Closing an energy window from both sides: two C–C π bonds and one C–C σ bond of 1,4-pentadiene with its C3–C4 bond stretched to 2.25 Å

1,4-pentadiene (C₅H₈, SMILES C=CCC=C, with its heavy atoms numbered from the left), with its C3–C4 bond stretched from 1.50 to 2.25 Å. Bond lengths in Å: C1–C2, C4–C5 1.32. We keep 6 electrons in 6 localized RHF/6-31G orbitals, and freeze the other 32. Filled in the mean field: 1 = σ(C3–C4), 2 = π(C1–C2), 3 = π(C4–C5). Empty: 4 = σ*(C3–C4), 5 = π*(C4–C5), 6 = π*(C1–C2).

H = Σ h_pq E_pq + ½ Σ (pq|rs)(E_pq E_rs − δ_qr E_ps), where E_pq = a_p†a_q + b_p†b_q, and a and b annihilate up and down electrons. Our bounds are for this finite model, defined by these rounded integrals, with h_pq = h_qp, (pq|rs) = (qp|rs) = (rs|pq) and all others zero. Repulsion integrals under 5 were replaced by their mean field. All energies are in millihartree.
h11 = −1922, h22 = −1494, h33 = −1699, h44 = −1613, h55 = −1449, h66 = −1195, h12 = 28, h13 = 10, h14 = 122, h16 = 38, h23 = −4, h24 = 51, h26 = 105, h35 = −184, h45 = −1, h46 = −62, h56 = 7
(11|11) = 488, (11|22) = 201, (11|33) = 312, (11|44) = 482, (11|55) = 334, (11|66) = 210, (22|22) = 446, (22|33) = 133, (22|44) = 210, (22|55) = 135, (22|66) = 460, (33|33) = 450, (33|44) = 315, (33|55) = 465, (33|66) = 135, (44|44) = 516, (44|55) = 341, (44|66) = 220, (55|55) = 502, (55|66) = 138, (66|66) = 499
(13|13) = 12, (14|14) = 156, (15|15) = 16, (16|16) = 8, (24|24) = 8, (26|26) = 137, (34|34) = 10, (35|35) = 141, (45|45) = 15, (46|46) = 7
(11|14) = −17, (11|16) = −33, (11|24) = −30, (11|26) = −36, (11|35) = 82, (22|13) = −5, (22|14) = 36, (22|16) = 27, (22|24) = 29, (22|35) = 16, (22|46) = −7, (33|12) = 9, (33|14) = −94, (33|16) = −21, (33|24) = −19, (33|26) = −16, (33|46) = 11, (44|12) = −5, (44|16) = −33, (44|24) = −33, (44|26) = −38, (44|35) = 84, (44|46) = −7, (55|12) = 10, (55|14) = −109, (55|16) = −23, (55|24) = −22, (55|26) = −18, (55|35) = 6, (55|36) = 5, (55|46) = 13, (66|12) = −5, (66|13) = −5, (66|14) = 39, (66|16) = 29, (66|24) = 31, (66|25) = −5, (66|26) = −10, (66|35) = 18, (66|46) = −10
(12|14) = −18, (12|26) = 16, (13|15) = 13, (13|34) = −10, (13|45) = −12, (14|16) = 6, (14|26) = −8, (14|35) = −42, (14|46) = −23, (15|34) = −12, (15|45) = −15, (16|24) = 7, (16|35) = −8, (24|35) = −7, (26|35) = −6, (26|46) = 19, (34|45) = 11, (35|46) = 5

We want a narrow window on the energy E of the lowest singlet. Is the lower bound or the trial state more at fault? The variational 2-RDM (two-electron reduced density matrix) lower bound, or bootstrap, is a semidefinite program. Its unknowns are the one- and two-body moments (expectation values), and it minimizes ⟨H⟩ under conditions that the true state meets. The moments that it finds, the minimizer, need not be those of any state. They can be taken real, and averaged over spin rotations. We start with the sum rules ⟨N⟩ = 6, ⟨E_pq N⟩ = 6⟨E_pq⟩ and ⟨S²⟩ = 0, and with ⟨O†O⟩ ≥ 0 for every O that removes two electrons (the P condition), adds two (Q) or moves one (G). At each step we try further conditions, going on to larger ones, up to a limit, if none gains much. We shortlist them by their results, and from that list keep the cheapest that gains at least three quarters as much as the best. We then try some larger trial states, and take the smallest that would gain more than that condition did. As if full CI were out of reach, we allow at most 148 coefficients.

For orbital 1, say, n1 = E11, m1 = 2 − n1, S1 is its spin, and z1, s1 and d1 project on zero, single and double occupation. A configuration lists the number of electrons in each orbital. The upper bound comes from a cheap configuration-interaction (CI) trial state, here CI in the configurations 222000, 022200, 220020, 202002, 121110, 112101 and 121011, at −6373.850. Its main configurations, with their weights rounded down, are 222000 89.6%, 022200 3.5%, 220020 3.2%, 202002 2.8%, 121110 0.50%, 112101 0.08%. We start from the minimizer's likeliest configuration, and add others, now and later, in order of their gains in perturbation theory. Numbers are computed in floating point unless they are called proved. Proved bounds are rounded outwards. Unproved energies and gains can be off by 1 in their last digit, as we round them so that they add up. Working uses the printed numbers, an expectation value given without working uses the unrounded moments, and a 0 may be a small number rounded.

Step 1. P, Q and G give −6387.212, which leaves a gap of 13.362. We show a few of the moments, rounded, in units of 10⁻⁴. We mostly pick ones that differ a lot from the trial state's, or that a test below depends on.
moment | meaning | trial state | minimizer
d5 | π*(C4–C5) doubly occupied | 327 | 460
m1n6 | holes in σ(C3–C4) times electrons in π*(C1–C2) | 10 | 389
m2n4 | holes in π(C1–C2) times electrons in σ*(C3–C4) | 8 | 376
m3n5 | holes in π(C4–C5) times electrons in π*(C4–C5) | 1359 | 1857
n4n5 | electrons in σ*(C3–C4) times electrons in π*(C4–C5) | 51 | 370
S3·S5 | spin correlation of π(C4–C5) and π*(C4–C5) | −6 | −14
E41² | a pair from σ(C3–C4) to σ*(C3–C4) | −3585 | −4291
Against the trial state, the minimizer changes the terms of H that move no electrons by +25.99. Among the others, it saves most on moving a pair from σ(C3–C4) to σ*(C3–C4) (−11.02), then a pair from π(C4–C5) to π*(C4–C5) (−9.49), then a pair from π(C1–C2) to π*(C1–C2) (−8.47).
With K = n4 + n5 + n6 electrons excited, ⟨K(K − 1)⟩/⟨K⟩ would be 1 for double excitations alone. It is 1.00 in the trial state and 1.60 in the minimizer, whose excitations come in larger bunches.

Erdahl's T1 condition is ⟨O†O + OO†⟩ ≥ 0 for any sum O of products of three annihilators. The three-body terms cancel. T2 is like T1, but for products of a creator followed by two annihilators. The negative eigenvalues of the whole T1 matrix, over spin orbitals, add up to −2003 in those units, with most weight on products of the orbitals 145 (10%), 135 (10%), 345 (9%) and 134 (9%). Those of T2 add up to −10453, led by 3†14 (4%), 4†35 (4%), 1†35 (4%) and 5†14 (4%).

To find the numbered tests, we scan thousands of simple inequalities at the minimizer, and pick a few that it breaks, favouring short ones with a large estimated gain.

(1) This tests the amplitude for moving two electrons from π(C4–C5) and σ*(C3–C4) to σ(C3–C4) and π*(C4–C5) with the T2 operators u = E45a3 and v = E13a3, writing (u,v) for ⟨u†v + vu†⟩.
(u,u) = ⟨n5 + ½ m3n4 − ½ m3n5 − ½ n4n5 − 2 S4·S5⟩ = 940 + ½(367) − ½(1857) − ½(370) − 2(−15) = 40
(v,v) = ⟨½ m1 + z3 − ½ m1m3⟩ = ½(1061) + 459 − ½(374) = 802.5
(u,v) = ⟨½ E13E54⟩ = ½(802) = 401
For O = 2u − v, (O,O) = 4(40) + 802.5 − 4(401) = −641.5, which is impossible. The trial state gives 46.

(2) The spin of π*(C4–C5) can't pair fully with π(C4–C5) and σ*(C3–C4) at once. They have spin j ≤ 1, and its product with a spin ½ is at least −(j + 1)/2. So S5·(S3 + S4) ≥ −s5.
⟨s5 + S3·S5 + S4·S5⟩ = 21 + (−14) + (−15) = −8, which is impossible. The trial state gives 9.3. Mixing in 8/17.3 ≈ 46% of the trial state would repair it, so alone it can close at most that much of the gap.

T2′ extends T2 by letting each of its two squares add its own single annihilators, on any of the same orbitals, to O. Braces limit O to some orbitals. Three sets in braces give the orbitals for each of O's three factors.
A condition's cost is its number of Lagrange multipliers: one for an equation or inequality, and r(r + 1)/2 for each spin block with r rows, which makes 2034 for P, Q and G. Its least eigenvalue is that of its matrix at the current minimizer, in the moments' units, with a row for each distinct product of operators. Its gain is the rise in the bound when we add it and solve again.
To search for good orbitals for a type of condition, we estimate the gains of many choices, solve with up to three of the most promising, and list the best. Other candidates may just take the orbitals of a numbered test. In all we solve with 11 conditions, and list 7.
condition | cost | least eigenvalue | gain
(1) alone | 1 | – | 0.570
(2) alone | 1 | – | 0.024
(1) with any coefficients | 3 | −132 | 0.595
(2) for every choice of orbitals | 60 | – | 0.032
T2′ on {3,4} | 81 | −16 | 0.026
T1 on {1,3}{4,5}{2,3,4,5} | 289 | −83 | 1.940
T2 on {1,2,3,4,5}†{3}{3,4,5} | 380 | −78 | 1.462
We keep T1 on {1,3}{4,5}{2,3,4,5}, and the gap falls to 11.422.

We can also lower the upper bound. The trial state has 10 coefficients, one for each spin-adapted configuration, and we try some with more.
trial state | coefficients | fall in energy
the same CI with 020220 and 002202 added | 12 | 4.557
the same CI with 020220, 002202, 200022 and 022101 added | 14 | 7.077
multireference CISD (up to two electrons moved from 222000, 022200 or 220020) | 112 | 8.796
CISDT (up to three electrons moved from 222000) | 120 | 2.053
We move to the same CI with 020220 and 002202 added, at −6378.407, and the gap falls to 6.865.

Step 2.
moment | meaning | trial state | minimizer
m1m2 | holes in σ(C3–C4) times holes in π(C1–C2) | 65 | 393
m1n6 | holes in σ(C3–C4) times electrons in π*(C1–C2) | 67 | 415
m2n4 | holes in π(C1–C2) times electrons in σ*(C3–C4) | 65 | 407
m2n6 | holes in π(C1–C2) times electrons in π*(C1–C2) | 1280 | 1567
E62² | a pair from π(C1–C2) to π*(C1–C2) | −3429 | −3814
⟨K(K − 1)⟩/⟨K⟩ is 1.45, against 1.11 in the trial state.

The negative eigenvalues of T1 add up to −1163, led by 246 (10%), 146 (9%), 134 (9%) and 126 (8%). Those of T2 add up to −5316, led by 4†14 (4%), 1†26 (4%), 4†26 (4%) and 6†14 (4%).

(3) This tests the amplitude for moving two electrons from π(C1–C2) and σ*(C3–C4) to σ(C3–C4) and π*(C1–C2) with the T2 operators u = E16a2, v = E46a6 and w = E35a2.
(u,u) = ⟨m2 − ½ m1m2 + ½ m1n6 − ½ m2n6 − 2 S1·S6⟩ = 798 − ½(393) + ½(415) − ½(1567) − 2(0) = 25.5
(v,v) = ⟨½ n4 + d6 − ½ n4n6⟩ = ½(1038) + 392 − ½(404) = 709
(w,w) = ⟨m2 − ½ m2m3 − ½ m2n5 + ½ m3n5 − 2 S3·S5⟩ = 798 − ½(172) − ½(175) + ½(1753) − 2(−11) = 1523
(u,v) = ⟨−½ E12E64 − ½ E62E14⟩ = −½(−302) − ½(−176) = 239
(u,w) = ⟨E61E35⟩ = −138
(v,w) = 0
For O = 10u − 3v + w, (O,O) = 100(25.5) + 9(709) + 1523 − 60(239) + 20(−138) − 6(0) = −6646, which is impossible. The trial state gives 2708. So alone it can close at most 6646/9354 ≈ 71% of the gap.

Doublet or quartet limits O to that spin. We can ask that a few orbitals have a positive reduced density matrix, with only the electron numbers and spins that the other orbitals can complete. Its higher moments are new unknowns, shared with any other condition on those orbitals. A density matrix has a row for each allowed state. Higher moments are chosen to make the least eigenvalue as large as possible, even where kept conditions share them.
We solve with 21 conditions, and list 9. From a long list like this one we also drop some at random, but never the best of all.
condition | cost | least eigenvalue | gain
(3) alone | 1 | – | 0.094
T2′ on {1,2} | 81 | −6.6 | 0.008
T2 on {2,6}†{1,2}{4,6} | 172 | −57 | 0.442
T2 on {1,3,4}†{2,6}{5,6} | 276 | −34 | 0.149
T2 on {1,2,3,4,5}†{3}{3,4,5} | 380 | −0.61 | 0.001
density matrix of {1,2,4,6} | 860 | −2.5 | 1.172
T1 on {1,2,4,5,6} | 875 | −70 | 1.042
quartet T2 on {1,2,3,4,5,6}†{1,3,4,6}{2,3,4,6} | 1830 | −69 | 1.089
T2 on {1,2,4,6}†{1,2,6}{2,4,6} | 1896 | −98 | 0.859
The last addition has cut the gain of T2 on {1,2,3,4,5}†{3}{3,4,5} from 1.462 to 0.001. We keep the density matrix of {1,2,4,6}, and the gap falls to 5.693.

trial state | coefficients | fall in energy
the same CI with 200022 and 022101 added | 14 | 2.520
CI with no singly occupied orbital (DOCI) | 20 | −2.024
CI with a fixed number of electrons in each group of orbitals (2 in {1,4}, 2 in {2,6}, 2 in {3,5}) | 37 | 2.373
CI with at most two singly occupied orbitals | 110 | 0.084
We move to the same CI with 200022 and 022101 added, at −6380.927, and the gap falls to 3.173.

Step 3.
moment | meaning | trial state | minimizer
m2n5 | holes in π(C1–C2) times electrons in π*(C4–C5) | 53 | 190
m3n6 | holes in π(C4–C5) times electrons in π*(C1–C2) | 55 | 200
n5n6 | electrons in π*(C4–C5) times electrons in π*(C1–C2) | 55 | 200
E62² | a pair from π(C1–C2) to π*(C1–C2) | −3666 | −3801
E41E53 | electrons from σ(C3–C4) to σ*(C3–C4) and from π(C4–C5) to π*(C4–C5) | 811 | 1030
Against the trial state, the minimizer changes the terms of H that move no electrons by +6.64. Among the others, it saves most on moving two electrons from σ(C3–C4) and π(C4–C5) to σ*(C3–C4) and π*(C4–C5) (−2.03), then a pair from π(C1–C2) to π*(C1–C2) (−1.86), then a pair from σ(C3–C4) to σ*(C3–C4) (−1.08).

The negative eigenvalues of T1 add up to −668, led by 236 (16%), 145 (15%), 135 (9%) and 134 (8%). Those of T2 add up to −2561, led by 5†26 (5%), 3†14 (5%), 5†35 (4%) and 6†36 (4%).

Three-positivity is ⟨O†O⟩ ≥ 0 for every O with terms of degree one and three, with the three-body moments as new unknowns.
We solve with 16 conditions, and list 9.
condition | cost | least eigenvalue | gain
density matrix of {1,3,5} | 105 | −0.40 | 0.044
density matrix of {1,3,4,5} | 860 | −0.29 | 0.241
three-positivity on {1,3,5} | 1094 | −1.7 | 0.038
density matrices of {1,3,4,5} and {3,4,5,6} | 1720 | −0.89 | 0.336
T2 on {1,2,3,4,5,6}†{3}{1,3,4,5,6} | 1785 | −17 | 0.180
quartet T2 on {1,2,3,4,5,6}†{1,3,4,6}{2,3,4,6} | 1830 | −25 | 0.189
all of T1 | 2695 | −35 | 0.300
T2 on {1,2,3,4,5}†{1,3,5}{3,4,5,6} | 6085 | −34 | 0.473
T2′ on {1,3,4,5,6}†{1,3,4,5}{1,2,3,4,5} | 10053 | −42 | 0.647
We keep T2′ on {1,3,4,5,6}†{1,3,4,5}{1,2,3,4,5}, and the gap falls to 2.526.

trial state | coefficients | fall in energy
the same CI with 202101 and 101112 added | 17 | 0.523
the same CI with 202101, 101112, 211110, 112200, 000222, 212100, 112002 and 022020 added | 24 | 1.258
CISD (up to two electrons moved from 222000) | 55 | −5.274
multireference CISD (up to two electrons moved from 222000 or 022200) | 85 | −0.411
We move to the same CI with 202101, 101112, 211110, 112200, 000222, 212100, 112002 and 022020 added, at −6382.185, and the gap falls to 1.268.

Step 4.
moment | meaning | trial state | minimizer
m2m3 | holes in π(C1–C2) times holes in π(C4–C5) | 65 | 23
m2n5 | holes in π(C1–C2) times electrons in π*(C4–C5) | 65 | 24
m3n6 | holes in π(C4–C5) times electrons in π*(C1–C2) | 65 | 25
E41² | a pair from σ(C3–C4) to σ*(C3–C4) | −4136 | −4168
E62² | a pair from π(C1–C2) to π*(C1–C2) | −3768 | −3800

The negative eigenvalues of T1 add up to −68, led by 126 (20%), 236 (19%), 145 (13%) and 246 (12%). Those of T2 add up to −307, led by 5†26 (7%), 1†26 (6%), 6†16 (5%) and 6†26 (5%).

We solve with 8 conditions, and list 6.
condition | cost | least eigenvalue | gain
density matrix of {1,2,5,6} | 860 | −0.14 | 0.014
all of T1 | 2695 | −8.0 | 0.014
three-positivity on {1,2,5,6} | 5732 | −3.3 | 0.010
T2 on {1,2,3,4,5}†{1,3,5}{3,4,5,6} | 6085 | −0.53 | 0.002
T2′ on {1,2,4,5,6} | 10455 | −8.6 | 0.016
all of T2′ | 30201 | −18 | 0.182
We keep all of T2′, and the gap falls to 1.086.

trial state | coefficients | fall in energy
the same CI with 102201 and 012102 added | 26 | 0.219
the same CI with 102201, 012102, 122001 and 211011 added | 29 | 0.409
the same CI with 102201, 012102, 122001, 211011, 020121, 122100, 110121 and 022002 added | 34 | 0.603
multireference CISD (up to two electrons moved from 222000, 022200 or 220020) | 112 | 0.461
We move to the same CI with 102201 and 012102 added, at −6382.404, and the gap falls to 0.867.

We stop here, as the conditions' gains have become small next to their total so far.

These four additions cost 41403. Leaving out each addition in turn would lose 0.000, 0.014, 0.000 and 0.182. So T2′ on {1,3,4,5,6}†{1,3,4,5}{1,2,3,4,5}, for one, could now be dropped. For comparison, with the last trial state, P, Q and G would leave 1.560 with all of T1 at a cost of 2695, or 0.881 with all of T2′ at a cost of 30201.

For the conditions that we kept, the Lagrange multipliers write H as a constant plus terms with nonnegative expectation values (a sum-of-squares certificate, too long to print). Rounding them and the trial state, checking in exact arithmetic and rounding the result outwards proves −6383.272 ≤ E ≤ −6382.404.
Evaluating the certificate in the trial state shows where the remaining gap is, rounded so as to add up: 0.005 in P, 0.009 in Q, 0.182 in G, 0.117 in the density matrix of {1,2,4,6} and 0.554 in all of T2′. The other conditions have under 0.001 each. Full CI, which is affordable here, gives −6383.128, so 0.724 of the gap is the trial state's own error.